BC¹⁰⁺ at a bond length of 0.8, 5dδ state: a lower bound for an excited state, by cutting at its nodes

An electron moves around two fixed nuclei on the z axis: A, of charge 6, at z = −0.4, and B, of charge 5, at z = 0.4. Its distances are a from A and b from B. In atomic units, without the constant Coulomb energy between A and B,
  H = −∇²/2 + V, with V = −6/a − 5/b.
Use the prolate spheroidal coordinates λ = 5(a + b)/4 and μ = 5(a − b)/4, and let p = λ² − μ², so that λ ≥ 1, −1 ≤ μ ≤ 1 and V = 5μ/(2p) − 55λ/(2p). The eigenfunctions with angular momentum 2 about the axis can be taken to be (x + iy)² times a function of λ times a function of μ. E is the energy of the one with two nodes in λ and no nodes in μ, named here by its united-atom limit. Numerically, E ≈ −2.21521 (computed). The task is to prove E ≥ −2.218 without a basis set.

With the factor (x + iy)² taken out, 0.32p(H + 2.218) acts as the sum of
  L = −(λ² − 1)∂²/∂λ² − 6λ∂/∂λ + 0.70976λ² − 8.8λ and
  M = −(1 − μ²)∂²/∂μ² + 6μ∂/∂μ + 0.8μ − 0.70976μ².
Let F be L's eigenvalue with two nodes, and G be M's with no nodes. If −2.218 is replaced by a higher energy, F + G falls, because p > 0, and it vanishes at E. So the claim is that F + G ≥ 0. Numerically F ≈ 0.1428 and G ≈ −0.1183, so the two lower bounds can afford to lose 0.0245 between them.

To bound an eigenvalue with n nodes, cut the range at any n points. Vanishing there is n conditions, so by the min–max principle the eigenvalue is at least the lowest of the pieces' own lowest eigenvalues, for functions that vanish at the cuts. Nothing is lost if the cuts are at the true nodes. By Barta's inequality, a piece's lowest eigenvalue is at least the infimum of w = Lφ/φ, or Mφ/φ, for any smooth φ that is positive inside it. Take φ to be exp(−S) times a factor that vanishes at the cuts, with separate coefficients in S on each piece. Each round works on one variable, and first tries moving its cuts, if any are free to move. If there are none, or that wins back too little of the loss, it adds a term instead. The terms to try are drawn at random from a short list, with some constants sized from the computed mean of λ on its outermost piece. They are judged by the total over the pieces, since moving the cuts can share out a gain. Optimized values are only computed. The losses come from the printed numbers, as does the final percentage, which is rounded up.

A hydrogen-like 5d orbital with this energy has its radial nodes at r ≈ 1.03 and 2.29. At that distance from the axis in the midplane, λ = √(1 + 6.25r²), so first cut at λ = 2.8 and 5.8. With only λ in S, some piece has no bound (computed), so include ln(λ) too.
On 1 ≤ λ ≤ 2.8, with φ = (2.8 − λ) exp(−αλ − β ln(λ)),
  w = −β(λ² − 1)/λ² + 6β + (6α − 8.8)λ + 0.70976λ² − 2β(λ² − 1)/(λ(2.8 − λ)) − 2α(λ² − 1)/(2.8 − λ) + 6λ/(2.8 − λ) − (β/λ + α)²(λ² − 1).
The best choice is α ≈ 1.20 and β ≈ −0.136, for which inf w ≈ 1.6.
On 2.8 ≤ λ ≤ 5.8, with φ = (5.8 − λ)(λ − 2.8) exp(−αλ − β ln(λ)),
  w = −β(λ² − 1)/λ² + 6β + (6α − 8.8)λ + 0.70976λ² + 2β(8.6 − 2λ)(λ² − 1)/(λ(5.8 − λ)(λ − 2.8)) − (2 + 51.6λ − 14λ²)/((5.8 − λ)(λ − 2.8)) + 2α(8.6 − 2λ)(λ² − 1)/((5.8 − λ)(λ − 2.8)) − (β/λ + α)²(λ² − 1).
The best choice is α ≈ 0.801 and β ≈ 0.264, for which inf w ≈ −0.2.
On λ ≥ 5.8, with φ = (λ − 5.8) exp(−αλ − β ln(λ)),
  w = −β(λ² − 1)/λ² + 6β + (6α − 8.8)λ + 0.70976λ² + 2β(λ² − 1)/(λ(λ − 5.8)) + 2α(λ² − 1)/(λ − 5.8) − 6λ/(λ − 5.8) − (β/λ + α)²(λ² − 1).
The best choice is α ≈ 0.842 and β ≈ −1.48, for which inf w ≈ −3.4.

μ needs no cut.
On −1 ≤ μ ≤ 1, with φ = exp(−αμ),
  w = −α²(1 − μ²) + (0.8 − 6α)μ − 0.70976μ².
The best choice is α ≈ 0.133, for which inf w ≈ −0.71.

Round 1. The bounds lose 3.5 on F and 0.59 on G, so work on F. The lowest piece is λ ≥ 5.8. A piece's level rises as it shrinks, so adjust the cuts numerically, towards equal bounds. Rounded, the new cuts are at λ = 3.091 and 6.308, and inf w on the pieces is −0.120, −0.119 and −0.124.

Round 2. The bounds lose 0.27 on F and 0.59 on G, so work on G. The best S is about 0.1333μ, for which w is −0.58, −0.19, −0.02, −0.13 and −0.46 at μ = −0.9, −0.5, 0, 0.4 and 0.8. Try another term in S:
  term | inf w
  μ² | −0.1211
  ln(2 + μ) | −0.1777
  ln(1 + μ²) | −0.1912
  ln(2 − μ) | −0.1641
  1/(2 − μ) | −0.1965
Keep μ², so that S = αμ + βμ².

Round 3. The bounds lose 0.27 on F and 0.0028 on G, so work on F. An attempt to move the cuts gains little. The piece whose bound is furthest below its own computed level is λ ≥ 6.308, where the best S is about 0.8424λ − 1.72 ln(λ), for which w is 17.13, 0.27, 0.67, 6.20 and 18.40 at λ = 6.6, 8.1, 11.1, 18.5 and 33.2. Try another term in S:
  term | inf w on each piece
  1/λ | −0.025, −0.119, 0.666
  1/(10 + λ) | −0.011, −0.119, 0.283
  λ³ | −0.003, −0.119, −0.124
  1/(1 + λ) | −0.067, −0.119, 0.650
  ln(10 + λ) | −0.009, −0.119, 0.630
On the unbounded piece, λ² or λ³ would send w to −∞, so neither is ever used there, and the last entry in such a row is just the old bound.
Keep 1/λ, which has the highest total, so that S = αλ + β ln(λ) + γ/λ.

Round 4. The bounds lose 0.26 on F and 0.0028 on G, so work on F. The lowest piece is 3.091 ≤ λ ≤ 6.308. A piece's level rises as it shrinks, so adjust the cuts numerically, towards equal bounds. Rounded, the new cuts are at λ = 3.064 and 6.236, and inf w on the pieces is 0.1206, 0.1187 and 0.1195.

Round 5. The bounds lose 0.024 on F and 0.0028 on G, so work on F. An attempt to move the cuts gains little. The piece whose bound is furthest below its own computed level is λ ≥ 6.236, where the best S is about 0.800967λ − 0.22 ln(λ) + 10.2/λ, for which w is 1.723, 0.123, 0.120, 2.123 and 25.114 at λ = 6.5, 8, 11, 18.4 and 33.1. Try another term in S:
  term | inf w on each piece
  λ³ | 0.1445, 0.1191, 0.1195
  λ² | 0.1418, 0.1191, 0.1195
  1/(10 + λ) | 0.1392, 0.1191, 0.1413
  1/(1 + λ) | 0.1396, 0.1191, 0.1389
Keep 1/(10 + λ), which has the highest total, so that S = αλ + β ln(λ) + γ/λ + δ/(10 + λ).

Round 6. The bounds lose 0.024 on F and 0.0028 on G, so work on F. The lowest piece is 3.064 ≤ λ ≤ 6.236. A piece's level rises as it shrinks, so adjust the cuts numerically, towards equal bounds. Rounded, the new cuts are at λ = 3.06464 and 6.23526, and inf w on the pieces is 0.1357, 0.1357 and 0.1357.

The bounds are now about 0.1357 and −0.1211, whose sum is safely positive. So it is enough to prove F ≥ 0.13 and G ≥ −0.13. On each piece, try subsets of the terms, and keep the fewest that leave room for rounding. Round their coefficients one at a time, optimizing the rest again. With these rounded coefficients, each piece's inequality is one for a polynomial on an interval, and is proved by Bernstein subdivision:
  1 ≤ λ ≤ 3.06464: φ = (3.06464 − λ) exp(−S) with S = 1.754λ + 0.54 ln(λ) + 0.25/λ + 140/(10 + λ) gives w ≥ 0.13
  3.06464 ≤ λ ≤ 6.23526: φ = (6.23526 − λ)(λ − 3.06464) exp(−S) with S = 0.84204λ − 0.219 ln(λ) − 0.09/λ gives w ≥ 0.13
  λ ≥ 6.23526: φ = (λ − 6.23526) exp(−S) with S = 0.3026λ + 29.74 ln(λ) + 60/λ + 800/(10 + λ) gives w ≥ 0.13
  −1 ≤ μ ≤ 1: φ = exp(−S) with S = 0.135μ − 0.05μ² gives w ≥ −0.13
Hence F + G ≥ 0, and E ≥ −2.218, which is within 0.13% of the computed E.